Raising a 2-RDM bound without knowing the answer: two C–C π bonds and two lone pairs of the anion C=C=[C-]O

The anion C₃H₃O⁻ (SMILES C=C=[C-]O, with its heavy atoms numbered from the left). Its heavy atoms lie in the xy plane. Bond lengths in Å: C1–C2 1.34; C2–C3 1.27. We keep 8 electrons in 6 localized RHF/6-31G* orbitals, and freeze the other 22. Filled in the mean field: 1 = pz(O), 2 = sp(C3), 3 = πz(C2–C3), 4 = π(C1–C2). Empty: 5 = π*(C1–C2), 6 = πz*(C2–C3).

H = Σ h_pq E_pq + ½ Σ (pq|rs)(E_pq E_rs − δ_qr E_ps), where E_pq = a_p†a_q + b_p†b_q, and a and b annihilate up and down electrons. Our bounds are for this finite model, defined by these rounded integrals, with h_pq = h_qp, (pq|rs) = (qp|rs) = (rs|pq) and all others zero. Repulsion integrals under 3 were replaced by their mean field. All energies are in millihartree.
h11 = −2442, h22 = −2551, h33 = −2516, h44 = −2023, h55 = −1998, h66 = −2269, h13 = −68, h16 = 42, h24 = −147, h25 = −70, h36 = 103, h45 = 295
(11|11) = 742, (11|22) = 288, (11|33) = 252, (11|44) = 162, (11|55) = 204, (11|66) = 303, (22|22) = 580, (22|33) = 391, (22|44) = 242, (22|55) = 339, (22|66) = 453, (33|33) = 475, (33|44) = 321, (33|55) = 409, (33|66) = 469, (44|44) = 459, (44|55) = 431, (44|66) = 302, (55|55) = 499, (55|66) = 400, (66|66) = 512
(13|13) = 4, (16|16) = 23, (23|23) = 23, (24|24) = 11, (25|25) = 60, (26|26) = 41, (34|34) = 7, (35|35) = 13, (36|36) = 126, (45|45) = 109, (46|46) = 5, (56|56) = 14
(11|13) = 5, (11|16) = 85, (11|24) = 4, (11|25) = 29, (11|36) = −55, (11|45) = −33, (22|13) = 13, (22|16) = −24, (22|24) = 8, (22|25) = 101, (22|36) = −92, (22|45) = −58, (33|13) = −3, (33|16) = −32, (33|24) = 29, (33|25) = −4, (33|36) = 25, (33|45) = −81, (44|13) = −11, (44|16) = −20, (44|25) = −57, (44|36) = 72, (44|45) = 34, (55|13) = −11, (55|16) = −27, (55|24) = 23, (55|25) = −46, (55|36) = 74, (55|45) = −49, (66|13) = 5, (66|16) = −30, (66|24) = 22, (66|25) = 28, (66|36) = −24, (66|45) = −78
(12|23) = 3, (12|26) = −5, (13|25) = 9, (13|36) = −19, (16|36) = −3, (16|45) = 6, (23|26) = −26, (23|34) = 4, (23|46) = 4, (23|56) = −13, (24|25) = −8, (24|36) = 12, (24|45) = −31, (25|36) = −62, (26|35) = −9, (26|56) = 11, (34|35) = −8, (34|46) = 5, (34|56) = −7, (35|46) = −6, (35|56) = 7, (36|45) = −21, (46|56) = −6

We want a good lower bound on the energy E of the lowest singlet, and will compare with a trial state only at the end. The variational 2-RDM (two-electron reduced density matrix) lower bound, or bootstrap, is a semidefinite program. Its unknowns are the one- and two-body moments (expectation values), and it minimizes ⟨H⟩ under conditions that the true state meets. The moments that it finds, the minimizer, need not be those of any state. They can be taken real, and averaged over spin rotations and the changes of orbitals' signs that leave H unchanged. We start with the sum rules ⟨N⟩ = 8, ⟨E_pq N⟩ = 8⟨E_pq⟩ and ⟨S²⟩ = 0, and with ⟨O†O⟩ ≥ 0 for every O that removes two electrons (the P condition), adds two (Q) or moves one (G). At each step we try further conditions, going on to larger ones, up to a limit, if none gains much. We shortlist them by their results, and from that list keep the cheapest that gains at least nine tenths as much as the best.

For orbital 1, say, α1 = a1†a1, β1 = b1†b1, α1′ = 1 − α1, n1 = E11, m1 = 2 − n1, S1 is its spin, and z1, s1 and d1 project on zero, single and double occupation. Numbers are computed in floating point unless they are called proved. Proved bounds are rounded outwards. Unproved energies and gains can be off by 1 in their last digit, as we round them so that they add up. Working uses the printed numbers, an expectation value given without working uses the unrounded moments, and a 0 may be a small number rounded.

Step 1. P, Q and G give −10324.951. We show a few of the moments, rounded, in units of 10⁻⁴.
moment | meaning | minimizer
n6 | electrons in πz*(C2–C3) | 593
m3 | holes in πz(C2–C3) | 540
n5 | electrons in π*(C1–C2) | 517
m3n6 | holes in πz(C2–C3) times electrons in πz*(C2–C3) | 959
m4n5 | holes in π(C1–C2) times electrons in π*(C1–C2) | 611
m2n5 | holes in sp(C3) times electrons in π*(C1–C2) | 357
S2·S5 | spin correlation of sp(C3) and π*(C1–C2) | −92
S3·S6 | spin correlation of πz(C2–C3) and πz*(C2–C3) | −87
S5·S6 | spin correlation of π*(C1–C2) and πz*(C2–C3) | −31
E63² | a pair from πz(C2–C3) to πz*(C2–C3) | −2751
E54² | a pair from π(C1–C2) to π*(C1–C2) | −2365
E52E63 | electrons from sp(C3) to π*(C1–C2) and from πz(C2–C3) to πz*(C2–C3) | 2074

Erdahl's T1 condition is ⟨O†O + OO†⟩ ≥ 0 for any sum O of products of three annihilators. The three-body terms cancel. T2 is like T1, but for products of a creator followed by two annihilators. The negative eigenvalues of the whole T1 matrix, over spin orbitals, add up to −352 in those units, with most weight on products of the orbitals 255 (13%), 256 (10%), 236 (10%) and 245 (9%). Those of T2 add up to −2708, led by 4†25 (5%), 3†25 (4%), 2†45 (4%) and 5†36 (4%).

To find the numbered tests, we scan thousands of simple inequalities at the minimizer, and pick a few that it breaks, favouring short ones with a large estimated gain.

(1) W = 2 S2·S5 + S2·S3 vanishes unless sp(C3) has an unpaired electron. If only orbital 5 has one too, W ≥ −3/2, and if only 3 has, W ≥ −¾. If both have, W is ¾ in the quartet and −¾ ± ½√3 in the doublets. So, rounding down, W ≥ −(13/8) s2.
⟨(13/8) s2 + 2 S2·S5 + S2·S3⟩ = (13/8)(118) + 2(−92) + (−27) = −19.25, which is impossible.

(2) This tests the amplitude for moving a pair from π(C1–C2) to π*(C1–C2) with the T1 operators u = a2a5b5, v = a2a6b6 and w = a2a4b4, writing (u,v) for ⟨u†v + vu†⟩.
(u,u) = ⟨α2α5β5 + α2′α5′β5′⟩ = ⟨½ m2 + d5 − ½ m2n5⟩ = ½(252) + 188 − ½(357) = 135.5
(v,v) = ⟨α2α6β6 + α2′α6′β6′⟩ = ⟨½ m2 + d6 − ½ m2n6⟩ = ½(252) + 231 − ½(243) = 235.5
(w,w) = ⟨α2α4β4 + α2′α4′β4′⟩ = ⟨1 − ½ m2 − m4 + z4 + ½ m2m4⟩ = 10000 − ½(252) − 311 + 145 + ½(67) = 9741.5
(u,v) = ⟨a6†b6†b5a5⟩ = ⟨½ E65²⟩ = ½(99) = 49.5
(u,w) = ⟨a5†b5†b4a4⟩ = ⟨½ E54²⟩ = ½(−2365) = −1182.5
(v,w) = ⟨a6†b6†b4a4⟩ = ⟨½ E64²⟩ = ½(−61) = −30.5
For O = 17u − 3v + 2w, (O,O) = 289(135.5) + 9(235.5) + 4(9741.5) − 102(49.5) + 68(−1182.5) − 12(−30.5) = −4848, which is impossible.

T2′ extends T2 by letting each of its two squares add its own single annihilators, on any of the same orbitals, to O. Braces limit O to some orbitals. Three sets in braces give the orbitals for each of O's three factors. Doublet or quartet limits O to that spin. We can ask that a few orbitals have a positive reduced density matrix, with only the electron numbers and spins that the other orbitals can complete. Its higher moments are new unknowns, shared with any other condition on those orbitals.
A condition's cost is its number of Lagrange multipliers: one for an equation or inequality, and r(r + 1)/2 for each spin block with r rows, which makes 2034 for P, Q and G. Its least eigenvalue is that of its matrix at the current minimizer, in the moments' units, with a row for each distinct product of operators. Its gain is the rise in the bound when we add it and solve again. A density matrix has a row for each allowed state. Higher moments are chosen to make the least eigenvalue as large as possible, even where kept conditions share them.
To search for good orbitals for a type of condition, we estimate the gains of many choices, solve with up to three of the most promising, and list the best. Other candidates may just take the orbitals of a numbered test. In all we solve with 28 conditions, and list 12.
condition | cost | least eigenvalue | gain
(2) alone | 1 | – | 0.055
T2 on {2,5} | 39 | −2.4 | 0.008
T2 on {2,3}†{5}{2,3} | 46 | −10 | 0.088
quartet T1 on {1,2,3,4,5} | 55 | 1.6 | 0.000
density matrix of {2,3,5} | 91 | −1.9 | 0.240
(1) for every choice of orbitals | 120 | – | 0.071
quartet T1 | 210 | 0.23 | 0.000
T1 on {2,3,5,6} | 220 | −20 | 0.254
T2′ on {2,4}†{2,5}{4,5} | 231 | −13 | 0.169
T1 on {2,3}{5,6}{3,4,6} | 246 | −20 | 0.231
T2 on {2,5}†{3,6}{2,4,5} | 378 | −24 | 0.392
T2′ on {2,4,5} | 606 | −33 | 0.287
We keep T2 on {2,5}†{3,6}{2,4,5}, and the bound rises to −10324.559.

Step 2. From here on we mostly pick moments that have changed a lot, or that a test below depends on.
moment | meaning | last minimizer | minimizer
n6 | electrons in πz*(C2–C3) | 593 | 580
z3 | πz(C2–C3) empty | 204 | 194
S2·S4 | spin correlation of sp(C3) and π(C1–C2) | 5 | −4
S4·S6 | spin correlation of π(C1–C2) and πz*(C2–C3) | −5 | 4
E52E63 | electrons from sp(C3) to π*(C1–C2) and from πz(C2–C3) to πz*(C2–C3) | 2074 | 2142

The negative eigenvalues of T1 add up to −243, led by 255 (19%), 366 (13%), 266 (11%) and 455 (8%). Those of T2 add up to −1696, led by 3†25 (6%), 5†36 (6%), 2†36 (5%) and 4†25 (5%).

(3) This tests the amplitude for moving a pair from sp(C3) to πz(C2–C3) with the T1 operators u = a3b3a6, v = a2b2a6 and w = a1b1a6.
(u,u) = ⟨α3β3α6 + α3′β3′α6′⟩ = ⟨½ n6 + z3 − ½ m3n6⟩ = ½(580) + 194 − ½(938) = 15
(v,v) = ⟨α2β2α6 + α2′β2′α6′⟩ = ⟨½ n6 + z2 − ½ m2n6⟩ = ½(580) + 52 − ½(252) = 216
(w,w) = ⟨α1β1α6 + α1′β1′α6′⟩ = ⟨½ n6 + z1 − ½ m1n6⟩ = ½(580) + 2 − ½(14) = 285
(u,v) = ⟨a3†b3†b2a2⟩ = ⟨½ E32²⟩ = ½(136) = 68
(u,w) = ⟨a3†b3†b1a1⟩ = ⟨½ E31²⟩ = ½(33) = 16.5
(v,w) = ⟨a2†b2†b1a1⟩ = ⟨½ E21²⟩ = ½(11) = 5.5
For O = 14u − 4v − w, (O,O) = 196(15) + 16(216) + 285 − 112(68) − 28(16.5) + 8(5.5) = −1353, which is impossible.

We solve with 13 conditions, and list 8.
condition | cost | least eigenvalue | gain
(3) alone | 1 | – | 0.046
T2 on {2,4} | 39 | −1.1 | 0.003
T1 on {1,2,3,6} | 220 | −8.5 | 0.125
density matrix of {2,3,5,6} | 507 | −2.2 | 0.995
T1 on {2,4}{2,3,5,6}{3,4,5,6} | 573 | −31 | 0.378
T2′ on {2,4,5} | 606 | −22 | 0.135
T2 on {3,5,6}†{2,3}{2,5,6} | 681 | −25 | 0.272
T2′ on {2,3,5,6}†{2,3}{2,6} | 744 | −21 | 0.201
We keep the density matrix of {2,3,5,6}, and the bound rises to −10323.564.

Step 3.
moment | meaning | last minimizer | minimizer
m2m4 | holes in sp(C3) times holes in π(C1–C2) | 52 | 8
m2n5 | holes in sp(C3) times electrons in π*(C1–C2) | 341 | 251
n5n6 | electrons in π*(C1–C2) times electrons in πz*(C2–C3) | 280 | 184
E53E64 | electrons from πz(C2–C3) to π*(C1–C2) and from π(C1–C2) to πz*(C2–C3) | 287 | 66
E63E25 | electrons from πz(C2–C3) to πz*(C2–C3) and from π*(C1–C2) to sp(C3) | −363 | −342

The negative eigenvalues of T1 add up to −89, led by 366 (16%), 455 (11%), 245 (10%) and 266 (9%). Those of T2 add up to −651, led by 4†46 (6%), 6†45 (6%), 3†45 (5%) and 3†36 (4%).

We solve with 16 conditions, and list 9.
condition | cost | least eigenvalue | gain
density matrix of {2,4,5} | 91 | −0.35 | 0.097
quartet T1 | 210 | 0.32 | 0.000
T2 on {2,4,5} | 423 | −2.0 | 0.031
T1 on {2,4,5}{2,3,5,6}{3,4,5,6} | 796 | −11 | 0.206
T1 on {2,3,4,5,6} | 875 | −13 | 0.207
density matrices of {2,3,4,5} and {2,4,5,6} | 1014 | −0.52 | 0.419
quartet T2 on {1,2,4,5,6}†{2,3,4,5}{1,3,4,5,6} | 2485 | −7.4 | 0.383
all of T1 | 2695 | −15 | 0.310
T2′ on {2,3,4,6}†{3,4,5,6}{2,3,4,5,6} | 6491 | −16 | 0.432
We keep the density matrices of {2,3,4,5} and {2,4,5,6}, and the bound rises to −10323.145.

Step 4.
moment | meaning | last minimizer | minimizer
m3m4 | holes in πz(C2–C3) times holes in π(C1–C2) | 38 | 23
m4n6 | holes in π(C1–C2) times electrons in πz*(C2–C3) | 47 | 28
n5n6 | electrons in π*(C1–C2) times electrons in πz*(C2–C3) | 184 | 159
E63 | an electron from πz(C2–C3) to πz*(C2–C3) | −452 | −454
E43E65 | electrons from πz(C2–C3) to π(C1–C2) and from π*(C1–C2) to πz*(C2–C3) | 140 | 107

The negative eigenvalues of T1 add up to −25, led by 366 (15%), 456 (14%), 356 (11%) and 256 (9%). Those of T2 add up to −249, led by 3†45 (5%), 4†46 (5%), 6†36 (4%) and 3†36 (4%).

The stability condition is ⟨[O†, [H, O]]⟩ ≥ 0 for every combination O of the E_pq, which keeps N and S and so can't lower the energy.
We solve with 12 conditions, and list 9.
condition | cost | least eigenvalue | gain
quartet T1 | 210 | 0.34 | 0.000
density matrix of {3,4,5,6} | 507 | −0.13 | 0.088
stability condition | 666 | – | 0.000
T2 on {2,3,4}†{2,3,4}{3,4,5,6} | 2208 | −0.74 | 0.006
T2 on {1,2,3,4} | 2380 | 0.24 | 0.000
all of T1 | 2695 | −4.5 | 0.043
T2′ on {2,3,4,6}†{3,4,5,6}{2,3,4,5,6} | 6491 | −6.5 | 0.120
T2 on {2,3,4,5,6} | 9150 | −7.9 | 0.113
T2′ on {1,2,3,4,5,6}†{2,3,5,6}{3,4,5,6} | 13155 | −12 | 0.258
We keep T2′ on {1,2,3,4,5,6}†{2,3,5,6}{3,4,5,6}, and the bound rises to −10322.887.

Step 5.
moment | meaning | last minimizer | minimizer
m4 | holes in π(C1–C2) | 303 | 298
n5 | electrons in π*(C1–C2) | 500 | 493
S4·S5 | spin correlation of π(C1–C2) and π*(C1–C2) | −9 | −8
E63E25 | electrons from πz(C2–C3) to πz*(C2–C3) and from π*(C1–C2) to sp(C3) | −340 | −336
E63E45 | electrons from πz(C2–C3) to πz*(C2–C3) and from π*(C1–C2) to π(C1–C2) | −83 | −65

The negative eigenvalues of T1 add up to −5, led by 366 (20%), 356 (17%), 266 (17%) and 255 (16%). Those of T2 add up to −13, led by 4†45 (9%), 1†15 (7%), 2†45 (5%) and 3†16 (5%).

We solve with 6 conditions, and list 5.
condition | cost | least eigenvalue | gain
quartet T1 | 210 | 0.27 | 0.000
density matrix of {1,2,3,5} | 507 | 0 | 0.012
stability condition | 666 | – | 0.000
all of T1 | 2695 | −1.5 | 0.006
T2′ on {2,3,4,6}†{3,4,5,6}{2,3,4,5,6} | 6491 | 0.05 | 0.000
The last addition has cut the gain of T2′ on {2,3,4,6}†{3,4,5,6}{2,3,4,5,6} from 0.120 to 0.000. We keep the density matrix of {1,2,3,5}, and the bound rises to −10322.875.

We stop here, as the conditions' gains have become small next to their total so far.

How much is still missing? The bound has risen by 2.076, while the sum of T2's negative eigenvalues, in units of 10⁻⁴, has gone from −2708 to −9. But that sum can't see what T2 itself misses, so a small one doesn't mean a small gap. To know, we need an upper bound.
A configuration lists the number of electrons in each orbital. The upper bound comes from a trial state, here the lowest singlet eigenvector, at −10322.804. Its main configurations, with their weights rounded down, are 222200 94.7%, 220202 1.7%, 222020 1.3%, 211211 1.1%, 202220 0.21%, 212210 0.18%. So the gap was 2.147 and is now 0.071, with 97% of it closed.

These five additions cost 15561. Leaving out each addition in turn would lose 0.000, 0.158, 0.044, 0.244 and 0.012. So T2 on {2,5}†{3,6}{2,4,5} could now be dropped. For comparison, P, Q and G would leave 0.962 with all of T1 at a cost of 2695, or 0.098 with all of T2′ at a cost of 30201.

For the conditions that we kept, the Lagrange multipliers write H as a constant plus terms with nonnegative expectation values (a sum-of-squares certificate, too long to print). Rounding them and the trial state, checking in exact arithmetic and rounding the result outwards proves −10322.876 ≤ E ≤ −10322.804.
Evaluating the certificate in the trial state shows where the remaining gap is, rounded so as to add up: 0.007 in P, 0.003 in Q, 0.012 in G, 0.019 in the density matrix of {2,3,5,6}, 0.003 in the density matrices of {2,3,4,5} and {2,4,5,6}, 0.025 in T2′ on {1,2,3,4,5,6}†{2,3,5,6}{3,4,5,6} and 0.002 in the density matrix of {1,2,3,5}. The other condition has under 0.001.